Glauber dynamics of a lattice gas on the stack of honeycomb layers

Every site of the stack of honeycomb layers (each site has 3 in-plane bonds and 2 interlayer bonds) has a particle (●) or none (○). A configuration's weight has a factor 1/3 per in-plane bond with both ends occupied, 2 per interlayer bond with both ends occupied and 3 per particle. At rate 1 each site is redrawn given the rest. Bound the generator's least nonzero decay rate Δ, for all large periodic systems whose sides are multiples of 6 cells.

All bounds and ranges are rounded outwards (lower limits down, upper ones up).

Dobrushin's bound. A one-site difference between two coupled copies heals at rate 1. It spreads to a neighbour no faster than its influence, the total variation by which it changes that neighbour's law. So Δ ≥ 1 − Σ influence. Throughout, outside neighbours are treated as independent, even if shared or adjacent, which only adds cases. A site's law, as one neighbour (the partner) changes, with one row for each value of its odds:
other neighbours | odds ●:○ without the partner | P(●) if the partner is ●, ○ | influence
in-plane bond (largest only):
in-plane ●●, interlayer ●● | 4:3 | 4/13, 4/7 | 24/91
in-plane ●●, interlayer ●○ | 2:3 | 2/11, 2/5 | 12/55
in-plane ●●, interlayer ○○ | 1:3 | 1/10, 1/4 | 3/20
in-plane ●○, interlayer ●● | 4:1 | 4/7, 4/5 | 8/35
in-plane ●○, interlayer ●○ | 2:1 | 2/5, 2/3 | 4/15
in-plane ●○, interlayer ○○ | 1:1 | 1/4, 1/2 | 1/4
in-plane ○○, interlayer ●○ | 6:1 | 2/3, 6/7 | 4/21
in-plane ○○, interlayer ○○ | 3:1 | 1/2, 3/4 | 1/4
interlayer bond:
in-plane ●●●, interlayer ● | 2:9 | 4/13, 2/11 | 18/143
in-plane ●●●, interlayer ○ | 1:9 | 2/11, 1/10 | 9/110
in-plane ●●○, interlayer ● | 2:3 | 4/7, 2/5 | 6/35
in-plane ●●○, interlayer ○ | 1:3 | 2/5, 1/4 | 3/20
in-plane ●○○, interlayer ● | 2:1 | 4/5, 2/3 | 2/15
in-plane ●○○, interlayer ○ | 1:1 | 2/3, 1/2 | 1/6
in-plane ○○○, interlayer ● | 6:1 | 12/13, 6/7 | 6/91
in-plane ○○○, interlayer ○ | 3:1 | 6/7, 3/4 | 3/28
Here 1 − (3·4/15 + 2·6/35) is −1/7, so it fails.

Pairs. Minus the generator is a sum H of projectors hₓ = 1 − (conditional average over site x), which commute unless adjacent, so H² ≥ H + Σ{h,h′} over bonds. Also {h,h′} ≥ −c(h + h′), with c the two sites' maximal correlation given the rest. The largest distinct values:
bond | their odds without each other | joint weights | c²
in-plane | 2:1, 2:1 | [[4,6], [6,3]] | 24²/(10·9·10·9) = 16/225
interlayer | 2:3, 2:3 | [[8,6], [6,9]] | 36²/(14·15·14·15) = 36/1225
So the largest c on each bond equals the largest influence, and this gains nothing on Dobrushin.

Clusters. A semidefinite program shares the products in H² among the bonds and the connected sets of k sites, so that each set's Σb{h,h′} + Σah is ≥ 0 for every boundary. Then Δ ≥ 1 − Σa, summed over the sets that contain a site.
k | shapes | boundary cases | Δ ≥ (each a constant) | Δ ≥ (each a depends on the neighbours) | unknowns in the latter | seconds
2 | 2 | 81 | fails (≈ −0.14) | fails (≈ −0.026) | 34 | 0.05
3 | 3 | 927 | fails (≈ −0.11) | none | 163 | 2

Upper bound. Δ ≤ ⟨H²⟩/⟨H⟩ for any test function. Take Σεₓuₓ, with u = 1, 0 on ●, ○ and ε changing sign across in-plane bonds only. With dₓ = hₓuₓ, the ratio is 1 + 2Σ_bonds Re(ε*ε′)⟨dd′⟩/Σ_sites |ε|²⟨d²⟩. Each average lies between its extremes over all boundary conditions of a surrounding patch:
patch | ⟨d²⟩ | ⟨dd′⟩ in-plane | ⟨dd′⟩ interlayer | Δ ≤
10 sites (0.02 s) | 0.12 to 0.213 | 0.0222 to 0.0513 | −0.0328 to −0.0115 | 0.580
14 sites (0.04 s) | 0.128 to 0.205 | 0.0235 to 0.0491 | −0.0311 to −0.0124 | 0.536
20 sites (0.6 s) | 0.136 to 0.201 | 0.0261 to 0.0465 | −0.0294 to −0.0139 | 0.473
Per cell, the last is 1 + (−6·0.0261 − 4·0.0139)/(2·0.201). So Δ ≤ 0.473, and none of these lower bounds is positive.